Cutting a C₁₄H₁₄ non-Kekulé diradical with one hexagon into fragments: lower bounds in the Hubbard model

The molecule is C₁₄H₁₄, with the SMILES [CH2]C([CH2])=CC1=CC=CC(=CC=C)C1=C. Its 14 carbons, numbered in that order, have one π orbital each, and the 14 bonds are 1–2–3, 4–5–…–12, 13–14, 2–4, 5–13 and 9–13. The Hamiltonian is H = −t Σ hᵢⱼ + U Σ nᵢ↑nᵢ↓, where hᵢⱼ = Σσ (c†ᵢσ cⱼσ + h.c.) hops along a bond. Here t = 1 and U = 4, so energies are in units of t.

We bound E₀, the lowest energy of this finite lattice model with 14 π electrons, using interacting pieces of at most six atoms.

Bounds are rounded outwards (lower ones down, upper ones up, after a tiny safety margin that can shift even round values), unless marked “about”. Gaps and percentages come from the printed numbers.

From above, the best determinant found, with Sᶻ = 1, gives −6.471 and a matrix-product state of bond dimension 200 gives E₀ ≤ −7.762, with a hopping energy of −13.1. For a lower bound, put xᵢ = nᵢ − 1 and qᵢ = xᵢ²/2. Since Σxᵢ = 0, the on-site terms equal 4Σqᵢ. If H is cut into pieces, E₀ is at least the sum of their lowest eigenvalues, each taken over all electron numbers N and spins S (Anderson's bound).

Start with the bonds. Each term is shared equally among those of the 14 pieces that contain it. Like pieces share a row.

piece | how many | N, S | energy ≥
−h₁₂ + 4q₁ + (4/3)q₂ | 3 | 2, 0 | −1.0704
−h₂₄ + (4/3)q₂ + 2q₄ | 5 | 2, 0 | −1.3334
−h₅,₁₃ + (4/3)(q₅ + q₁₃) | 2 | 2, 0 | −1.4416
−h₆₇ + 2(q₆ + q₇) | 3 | 2, 0 | −1.2361
−h₁₁,₁₂ + 2q₁₁ + 4q₁₂ | 1 | 2, 0 | −1.0001

So E₀ ≥ −3×1.0704 − 5×1.3334 − 2×1.4416 − 3×1.2361 − 1.0001 = −17.4698. The pieces' ground states disagree: ⟨q₁₃⟩ is 0.111 in {13, 14} but 0.171 in {9, 13} (the symmetry-averaged trial state has 0.122). Moving a little of a term to the piece where it contributes the higher energy raises the sum.

The next table tunes the shares, then adds a free-electron piece that spans the whole graph (its minimum is −Σ|one-electron levels|), and then lets overlapping pieces trade terms Sᵢ·Sⱼ, xᵢxⱼ and longer hops that cancel in the sum. A piece that lies inside a larger one is dropped. A linking piece is a bond that those rings miss, with its neighbours if that makes at most six.

pieces | how many | atoms in each | equal | tuned | free piece | trades | gap/hopping energy | seconds
bonds | 14 | 2 | −17.47 | −17.31 | −13.56 | −13.56 | 44% | 2.4
stars (an atom and its neighbours) | 10 | 3–4 | −10.38 | −9.04 | −9.04 | −8.89 | 8.6% | 4.8
connected triples | 18 | 3 | −11.52 | −10.54 | −10.42 | −10.33 | 20% | 7.8
hexagons with linking pieces | 6 | 4–6 | −10.09 | −8.47 | −8.47 | −8.33 | 4.3% | 11
connected sets of four | 25 | 4 | −11.60 | −8.81 | −8.81 | −8.55 | 6.0% | 22
bonds with all their neighbours | 10 | 4–6 | −10.28 | −8.52 | −8.52 | −8.34 | 4.4% | 27

For the hexagons with linking pieces, the three steps remove 70%, 0% and 6% of the equal shares' gap. Without the free piece, the tuned bonds do worse than simply dropping U, which gives about −16.80.

Here is a whole certificate on the hexagons with linking pieces, with the shares from the column “tuned” rounded. A piece's slack is its mean in the trial state less its bound.

piece | copies | N, S | energy ≥ | slack
−(h₁₂ + h₂₃) − 0.9h₂₄ − 0.25h₄₅ + 4(q₁ + q₃) + 4.05q₂ + 2.25q₄ − 0.2q₅ | 1 | 5, 1/2 | −1.788 | 0.056
−0.1h₂₄ − 0.75h₄₅ − 0.6h₅₆ − 0.5h₅,₁₃ − 0.05q₂ + 1.75q₄ + 4.1q₅ + 0.3q₆ + 0.1q₁₃ | 1 | 5, 1/2 | −1.190 | 0.193
−0.4(h₅₆ + h₈₉) − (h₆₇ + h₇₈) + 0.1q₅ + 3.7(q₆ + q₈) + 4q₇ + 0.05q₉ | 1 | 5, 1/2 | −1.706 | 0.133
−0.5(h₅,₁₃ + h₉,₁₃) − h₁₃,₁₄ + 3.8q₁₃ + 4q₁₄ | 1 | tie, 3 to 5 electrons | −1.214 | 0.080
−0.6h₈₉ − 0.75h₉,₁₀ − 0.5h₉,₁₃ − 0.1h₁₀,₁₁ + 0.3q₈ + 4.15q₉ + 1.85q₁₀ − 0.1q₁₁ + 0.1q₁₃ | 1 | 4, 1 or 6, 1 | −1.187 | 0.204
−0.25h₉,₁₀ − 0.9h₁₀,₁₁ − h₁₁,₁₂ − 0.2q₉ + 2.15q₁₀ + 4.1q₁₁ + 4q₁₂ | 1 | 4, 0 | −1.408 | 0.064

So E₀ ≥ −1.788 − 1.190 − 1.706 − 1.214 − 1.187 − 1.408 = −8.493. The slacks add up to 0.730, which is this certificate's gap up to rounding, and 28% of that lies in the piece on {8, 9, 10, 11, 13}. The best entry in the table of all the cuts gives −8.33 ≤ E₀ ≤ −7.762.